Using the spin of an open shell in a 2-RDM bound: 7 electrons in 6 orbitals of the radical [C]1=CN1 with its C2–N bond stretched to 2.00 Å

The radical C₂H₂N (SMILES [C]1=CN1, with its heavy atoms numbered from the left), with its C2–N bond stretched from 1.38 to 2.00 Å. Bond lengths in Å: C1–C2 1.22; C1–N 1.21. We keep 7 electrons in 6 atom-centred combinations of ROHF/6-31G orbitals of the doublet, and freeze the other 14. They are 1 = sp(N), 2 = sp(C1), 3 = p(C2), 4 = p(N), 5 = p(C1), 6 = sp(C2).

H = Σ h_pq E_pq + ½ Σ (pq|rs)(E_pq E_rs − δ_qr E_ps), where E_pq = a_p†a_q + b_p†b_q, and a and b annihilate up and down electrons. Our bounds are for this finite model, defined by these rounded integrals, with h_pq = h_qp, (pq|rs) = (qp|rs) = (rs|pq) and all others zero. Repulsion integrals under 4 were replaced by their mean field. All energies are in millihartree.
h11 = −3009, h22 = −2600, h33 = −2302, h44 = −2856, h55 = −2607, h66 = −2301, h12 = 43, h13 = −7, h14 = −24, h15 = −134, h16 = −30, h23 = 128, h24 = 125, h25 = −25, h26 = −18, h34 = −37, h35 = 26, h36 = −42, h45 = 73, h46 = 8, h56 = −130
(11|11) = 794, (11|22) = 302, (11|33) = 250, (11|44) = 620, (11|55) = 328, (11|66) = 252, (22|22) = 698, (22|33) = 329, (22|44) = 322, (22|55) = 576, (22|66) = 324, (33|33) = 632, (33|44) = 262, (33|55) = 336, (33|66) = 554, (44|44) = 682, (44|55) = 351, (44|66) = 255, (55|55) = 656, (55|66) = 340, (66|66) = 628
(14|14) = 66, (23|23) = 4, (25|25) = 54, (26|26) = 4, (36|36) = 38, (45|45) = 4, (56|56) = 6
(11|12) = −15, (11|14) = −4, (11|16) = 11, (11|25) = 17, (11|34) = 5, (11|36) = 9, (11|46) = −7, (11|56) = −7, (22|14) = −9, (22|15) = −13, (22|16) = 5, (22|23) = 12, (22|26) = −6, (22|34) = 6, (22|35) = −8, (22|56) = −17, (33|13) = −4, (33|14) = 10, (33|15) = −5, (33|16) = 5, (33|23) = 9, (33|24) = 6, (33|25) = 13, (33|36) = 7, (33|56) = −5, (44|12) = −8, (44|14) = 14, (44|15) = 5, (44|16) = 7, (44|25) = 15, (44|36) = 6, (44|45) = 9, (44|46) = −8, (44|56) = −8, (55|14) = −8, (55|15) = −11, (55|16) = 6, (55|23) = 10, (55|25) = −8, (55|34) = 5, (55|45) = 6, (55|56) = −14, (66|14) = 6, (66|15) = −5, (66|16) = 4, (66|23) = 9, (66|24) = 6, (66|25) = 16, (66|26) = −7, (66|35) = −5, (66|36) = 6, (66|46) = −8, (66|56) = −4
(12|25) = −4, (14|45) = 7, (25|26) = −4, (25|45) = −4

How cheaply can we narrow the window on the energy E of the lowest doublet, and how much comes from its spin alone? The variational 2-RDM (two-electron reduced density matrix) lower bound, or bootstrap, is a semidefinite program. Its unknowns are the one- and two-body moments (expectation values), and it minimizes ⟨H⟩ under conditions that the true state meets. The moments that it finds, the minimizer, need not be those of any state. They can be taken real, and averaged over spin rotations. For an open shell, averaging over rotations makes the program smaller but the bound weaker. We start with the sum rules ⟨N⟩ = 7, ⟨E_pq N⟩ = 7⟨E_pq⟩ and ⟨S²⟩ = ¾, and with ⟨O†O⟩ ≥ 0 for every O that removes two electrons (the P condition), adds two (Q) or moves one (G). Our plan from the start is to take the state with Sz = S in place of the average over rotations. In the first step we compare that with some cheap conditions, and then we set a target for the gap. At each later step we try further conditions, going on to larger ones, up to a limit, if none gains much. We shortlist them by their results, and from that list keep the cheapest that meets the target, or else the cheapest that gains at least nine tenths as much as the best.

For orbital 1, say, α1 = a1†a1, β1 = b1†b1, α1′ = 1 − α1, n1 = E11, m1 = 2 − n1, q1 = n1 − 1, S1 is its spin, and s1 projects on single occupation. A configuration lists the number of electrons in each orbital. The upper bound comes from a trial state, here the lowest doublet eigenvector, at −11454.21. Its main configurations, with their weights rounded down, are 211111 30.0%, 220111 9.1%, 211102 7.4%, 220102 6.7%, 211120 5.9%, 201211 3.4%. Numbers are computed in floating point unless they are called proved. Proved bounds are rounded outwards. Unproved energies and gains can be off by 1 in their last digit, as we round them so that they add up. Working uses the printed numbers, an expectation value given without working uses the unrounded moments, and a 0 may be a small number rounded.

Step 1. P, Q and G give −11472.10, which leaves a gap of 17.89. We show a few of the moments, rounded, in units of 10⁻³. We mostly pick ones that differ a lot from the trial state's, or that a test below depends on.
moment | meaning | trial state | minimizer
m1 | holes in sp(N) | 143 | 169
s2 | sp(C1) singly occupied | 623 | 657
S1·S5 | spin correlation of sp(N) and p(C1) | −54 | −68
S2·S3 | spin correlation of sp(C1) and p(C2) | −349 | −364
S2·S4 | spin correlation of sp(C1) and p(N) | −157 | −182
E42 | an electron from sp(C1) to p(N) | −474 | −487
E51 | an electron from sp(N) to p(C1) | 365 | 379
Against the trial state, the minimizer changes the terms of H that move no electrons by −19.8. Among the others, it saves most on moving an electron from sp(N) to p(C1) (−4.1), then an electron from sp(C1) to p(N) (−3.6).

In this step we search separately for inequalities that involve the total spin, and reserve up to two numbered tests for them, even if other kinds of test promise more. To find the other numbered tests, we scan thousands of simple inequalities and equations at the minimizer, and pick a few that it breaks, favouring short ones with a large estimated gain. For contrast, we sometimes add one that it meets.

(1) Let T = S1 + S5 + S6, the spin of sp(N), p(C1) and sp(C2), and R = S − T. They must couple to spin ½, so T·S = ½(S² + T² − R²) is 0 if T² = 0, and otherwise has these ranges: T² = ¾, −¼ to ¾; T² = 2, −½ to 1; T² = 15/4, −¾ to 5/4. So T² − T·S ≥ 0.
⟨T·R⟩ = ⟨S1·S2 + S1·S3 + S1·S4 + S2·S5 + S3·S5 + S4·S5 + S2·S6 + S3·S6 + S4·S6⟩ = 4 + (−8) + (−1) + 35 + (−54) + (−62) + (−44) + 66 + 49 = −15
With T·S = T² + T·R, ⟨T² − T·S⟩ = ⟨−T·R⟩ = 15, so it holds. The trial state gives 34.

Erdahl's T1 condition is ⟨O†O + OO†⟩ ≥ 0 for any sum O of products of three annihilators. The three-body terms cancel.
(2) This tests the amplitude for moving an electron from sp(C1) to p(C1) with the T1 operators u = a2a3a4, v = a2a3a6 and w = a3a4a5, writing (u,v) for ⟨u†v + vu†⟩.
(u,u) = ⟨α2α3α4 + α2′α3′α4′⟩ = ⟨¼ + ¼ q2q3 + ¼ q2q4 + ¼ q3q4 + ⅓ S2·S3 + ⅓ S2·S4 + ⅓ S3·S4⟩ = 250 + ¼(−239) + ¼(−79) + ¼(−71) + ⅓(−364) + ⅓(−182) + ⅓(91) ≈ 1.1
(v,v) = ⟨α2α3α6 + α2′α3′α6′⟩ = ⟨¼ + ¼ q2q3 + ¼ q2q6 + ¼ q3q6 + ⅓ S2·S3 + ⅓ S2·S6 + ⅓ S3·S6⟩ = 250 + ¼(−239) + ¼(84) + ¼(−148) + ⅓(−364) + ⅓(−44) + ⅓(66) ≈ 60
(w,w) = ⟨α3α4α5 + α3′α4′α5′⟩ = ⟨¼ + ¼ q3q4 + ¼ q3q5 + ¼ q4q5 + ⅓ S3·S4 + ⅓ S3·S5 + ⅓ S4·S5⟩ = 250 + ¼(−71) + ¼(81) + ¼(−31) + ⅓(91) + ⅓(−54) + ⅓(−62) ≈ 236
(u,v) = ⟨−a6†a4 + a6†a4α2 + a6†a4α3⟩ = ⟨−⅙ E64 + ⅙ E64q2 + ⅙ E64q3 − ⅙ E24E62 − ⅙ E34E63⟩ = −⅙(−51) + ⅙(−34) + ⅙(−10) − ⅙(63) − ⅙(−24) ≈ −5.3
(u,w) = ⟨−a5†a2 + a5†a2α3 + a5†a2α4⟩ = ⟨−⅙ E52 + ⅙ E52q3 + ⅙ E52q4 − ⅙ E32E53 − ⅙ E42E54⟩ = −⅙(−78) + ⅙(35) + ⅙(−75) − ⅙(−59) − ⅙(297) ≈ −33
(v,w) = ⟨−a2†a6†a5a4⟩ = ⟨−⅙ E24E65 + ⅙ E64E25⟩ = −⅙(−379) + ⅙(203) = 97
For O = 4u − v + w, (O,O) = 16(1.1) + 60 + 236 − 8(−5.3) + 8(−33) − 2(97) = −102, which is impossible. The trial state gives 77.

T2 is like T1, but for products of a creator followed by two annihilators. T2′ extends T2 by letting each of its two squares add its own single annihilators, on any of the same orbitals, to O. Braces limit O to some orbitals. Three sets in braces give the orbitals for each of O's three factors.
A condition's cost is its number of Lagrange multipliers: one for an equation or inequality, and r(r + 1)/2 for each spin block with r rows, which makes 2034 for P, Q and G. Its least eigenvalue is that of its matrix at the current minimizer, in the moments' units, with a row for each distinct product of operators. Its gain is the rise in the bound when we add it and solve again.
Instead of averaging over rotations, we can take the member |ψ⟩ of the multiplet with Sz = S. Its up and down moments are then separate unknowns, the sum rules say that N↑ − 4, N↓ − 3 and S₊ = Σ a_p†b_p annihilate it, and each block has one change in Sz instead of one spin.
To search for good orbitals for a type of condition, we estimate the gains of many choices, solve with up to three of the most promising, and list the best. Other candidates may just take the orbitals of a numbered test. In all we solve with 12 conditions, and list 7.
condition | cost | least eigenvalue | gain
(2) with any coefficients | 6 | −5.7 | 0.35
T1 on {3}{2,5}{4,6} | 46 | −5.9 | 0.38
T2′ on {2,3,4}†{2,3}{3,4} | 423 | −9.3 | 0.57
T2′ on {2,3,4} | 606 | −9.3 | 0.70
T2 on {1,2,3,4,5,6}†{2,3}{2,3,4} | 1347 | −12 | 1.93
T1 on {2,4,5}{3,5,6}{1,2,3,4} | 1396 | −26 | 7.46
P, Q and G for Sz = S | 5772 | – | 9.92
Taking Sz = S gains most in this table, but we put a low cap on the others' cost. Adding all of T1 instead would gain 10.61 at a cost of 2695. As planned, we take Sz = S from now on, and the gap falls to 7.97. We set a target of 1.5.

Step 2. The unit is now 10⁻⁴.
moment | meaning | trial state | minimizer
α2 − β2 | spin density of sp(C1) | −704 | −584
α3 − β3 | spin density of p(C2) | 2928 | 2825
S1·S5 | spin correlation of sp(N) and p(C1) | −543 | −619
S4·S6 | spin correlation of p(N) and sp(C2) | 503 | 428
E51 | an electron from sp(N) to p(C1) | 3651 | 3729

The negative eigenvalues of the whole T1 matrix, over spin orbitals, add up to −1976 in those units, with most weight on products of the orbitals 234 (6%), 456 (6%), 156 (5%) and 236 (4%). Those of T2 add up to −9912, led by 3†26 (2%), 2†56 (2%), 2†35 (2%) and 5†23 (2%).

(3) This tests the amplitude for moving two electrons from sp(N) and sp(C1) to p(N) and p(C1) with the T1 operators u = b1b5b6, v = b1b2b3 and w = b3b4b5.
(u,u) = ⟨β1β5β6 + β1′β5′β6′⟩ = ⟨β1′ − β1′β5 − β1′β6 + β5β6⟩ = 825 − 799 − 564 + 532 = −6, which is already impossible
(v,v) = ⟨β1β2β3 + β1′β2′β3′⟩ = ⟨β1′ − β1′β2 − β1′β3 + β2β3⟩ = 825 − 394 − 251 + 119 = 299
(w,w) = ⟨β3β4β5 + β3′β4′β5′⟩ = ⟨1 − β3 − β4 − β5 + β3β4 + β3β5 + β4β5⟩ = 10000 − 2558 − 2550 − 5063 + 387 + 1308 + 1120 = 2644
(u,v) = ⟨b5†b6†b3b2⟩ = 22
(u,w) = ⟨−b3†b4†b6b1⟩ = −58
(v,w) = ⟨b4†b5†b2b1⟩ = 836
For O = 5u − 3v + w, (O,O) = 25(−6) + 9(299) + 2644 − 30(22) + 10(−58) − 6(836) = −1071, which is impossible. The trial state gives 289. Mixing in 1071/1360 ≈ 79% of the trial state would repair it, so alone it can close at most that much of the gap.

(4) In a doublet, the spins of sp(N) and p(N) are correlated equally along every axis, since 3 S1z S4z − S1·S4 has spin 2, which can't couple ½ to ½.
⟨3 S1z S4z − S1·S4⟩ = ⟨−½ α1′α4 + ½ β1′α4 + ½ α1′β4 + a1†b4†b1a4 − ½ β1′β4⟩ = −½(715) + ½(771) + ½(340) + (−5) − ½(467) = −40.5, which is impossible.

We can ask that a few orbitals have a positive reduced density matrix, with only the electron numbers and spins that the other orbitals can complete. Its higher moments are new unknowns, shared with any other condition on those orbitals. Spin-resolved P, Q and G count only the part of O|ψ⟩ whose spin equals its Sz = M ≥ 0. With O′ = [S₊, O] and O″ = [S₊, O′], its squared norm is ⟨O†O⟩ − ⟨O′†O′⟩/(2M + 2) + ⟨O″†O″⟩/(2(2M + 2)(2M + 3)). The quadrupole sum rules say that all two-body operators of spin 2 have zero expectation in a doublet.
We solve with 23 conditions, and list 12. From a long list like this one we also drop some at random, but never the best of all.
condition | cost | least eigenvalue | gain
(3) alone | 1 | – | 0.09
T2 on {1,2} | 116 | 723 | 0.00
quadrupole sum rules | 120 | – | 0.58
T1 on {2,3}{2,3}{1,3,5,6} | 318 | −46 | 0.27
T1 on {1,4}{2,5}{3,6} | 672 | −46 | 0.33
spin-resolved P | 786 | −84 | 0.22
spin-resolved Q | 786 | −62 | 0.28
density matrices of {1,2,3}, {1,2,4}, {2,3,6} and {3,5,6} | 872 | – | 1.06
T2 on {1,3,5,6}†{2}{2,3,4} | 884 | −15 | 0.01
T2 on {2,3,4}†{3,6}{2,5,6} | 2592 | −24 | 0.05
T1 on {2,3,4,5,6} | 2660 | −87 | 2.20
spin-resolved G | 3294 | −101 | 1.29
We keep T1 on {2,3,4,5,6}, and the gap falls to 5.77.

Step 3.
moment | meaning | trial state | minimizer
m1 | holes in sp(N) | 1429 | 1586
α2 − β2 | spin density of sp(C1) | −704 | −645
α4 − β4 | spin density of p(N) | 6460 | 6373
S1·S5 | spin correlation of sp(N) and p(C1) | −543 | −619
E51 | an electron from sp(N) to p(C1) | 3651 | 3743

The negative eigenvalues of T1 add up to −945, led by 456 (9%), 156 (5%), 123 (5%) and 356 (4%). Those of T2 add up to −5283, led by 2†56 (2%), 5†56 (2%), 6†56 (2%) and 5†26 (2%).

We solve with 15 conditions, and list 12.
condition | cost | least eigenvalue | gain
quadrupole sum rules | 120 | – | 0.38
density matrix of {1,2,3} | 218 | – | 0.00
spin-resolved Q | 786 | −31 | 0.17
spin-resolved P | 786 | −27 | 0.06
T2 on {1,2,3} | 1422 | 90 | 0.00
T1 on {1,2,3,5,6} | 2660 | −30 | 0.45
spin-resolved G | 3294 | −51 | 0.81
T2 on {1,4,5,6}†{3,6}{2,3,5,6} | 5112 | −6.8 | 0.00
all of T1 | 8610 | −67 | 2.72
T2′ on {1,3,5,6} | 9912 | −51 | 0.41
T2 on {1,2,3,4,5,6}†{2,3}{2,3,4,6} | 11436 | −38 | 0.40
T2 on {1,2,4,5,6}†{2,3,5,6}{2,3,5,6} | 13140 | −39 | 0.40
We keep all of T1, and the gap falls to 3.05.

Step 4.
moment | meaning | trial state | minimizer
m1 | holes in sp(N) | 1429 | 1514
α1 − β1 | spin density of sp(N) | 11 | 42
α4 − β4 | spin density of p(N) | 6460 | 6419
S1·S5 | spin correlation of sp(N) and p(C1) | −543 | −590
E51 | an electron from sp(N) to p(C1) | 3651 | 3697
Against the trial state, the minimizer changes the terms of H that move no electrons by −5.4. Among the others, it saves most on moving an electron from sp(N) to p(C1) (−1.4).

The negative eigenvalues of T2 add up to −1262, led by 5†56 (3%), 6†56 (2%), 2†56 (2%) and 5†25 (2%).

condition | cost | least eigenvalue | gain
quadrupole sum rules | 120 | – | 0.19
spin-resolved Q | 786 | −12 | 0.08
spin-resolved P | 786 | −3.9 | 0.00
spin-resolved G | 3294 | −18 | 0.26
T2 on {1,2,3,4} | 8432 | 14 | 0.00
T2 on {1,4,5,6}†{1,5,6}{2,4,5,6} | 14904 | −1.8 | 0.00
T2 on {1,2,3,4,5,6}†{2,5,6}{2,3,4,5,6} | 35550 | −16 | 0.33
T2′ on {1,2,3,5,6} | 36960 | −41 | 1.09
We keep T2′ on {1,2,3,5,6}, and the gap falls to 1.96.

Step 5.
moment | meaning | trial state | minimizer
m1 | holes in sp(N) | 1429 | 1489
α4 − β4 | spin density of p(N) | 6460 | 6401
α6 − β6 | spin density of sp(C2) | 1860 | 1892
S1·S5 | spin correlation of sp(N) and p(C1) | −543 | −572
E51 | an electron from sp(N) to p(C1) | 3651 | 3683

The negative eigenvalues of T2 add up to −604, led by 2†56 (2%), 2†45 (2%), 4†23 (2%) and 2†23 (2%).

condition | cost | least eigenvalue | gain
quadrupole sum rules | 120 | – | 0.10
spin-resolved Q | 786 | −4.4 | 0.03
spin-resolved P | 786 | −2.3 | 0.00
density matrices of {1,2,3}, {1,2,4}, {1,2,5} and {1,2,6} | 872 | – | 0.00
spin-resolved G | 3294 | −11 | 0.14
T2 on {1,2,3,4,5,6}†{2,5,6}{2,3,4,5,6} | 35550 | −8.4 | 0.04
The last addition has cut the gain of T2 on {1,2,3,4,5,6}†{2,5,6}{2,3,4,5,6} from 0.33 to 0.04. We keep spin-resolved G, and the gap falls to 1.82.

In one more step we solve with 7 conditions, but the one that we would keep narrows the gap by only 6%. We stop without it.

The bound falls short of the target. All three spin-resolved conditions and the quadrupole sum rules, in place of our additions, would leave 6.01. Leaving out each addition in turn would lose 0.00, 0.81, 0.97 and 0.14. For comparison, P, Q and G for Sz = S would leave 3.05 with all of T1 at a cost of 8610, or 0.48 with all of T2′ at a cost of 109632.

For the conditions that we kept, the Lagrange multipliers write H as a constant plus terms with nonnegative expectation values (a sum-of-squares certificate, too long to print). Rounding them and the trial state, checking in exact arithmetic and rounding the result outwards proves −11456.03 ≤ E ≤ −11454.20.
Evaluating the certificate in the trial state shows where the remaining gap is, rounded so as to add up: 0.15 in Q, 0.01 in G, 0.44 in all of T1, 0.48 in T2′ on {1,2,3,5,6} and 0.74 in spin-resolved G. The other conditions have under 0.01 each.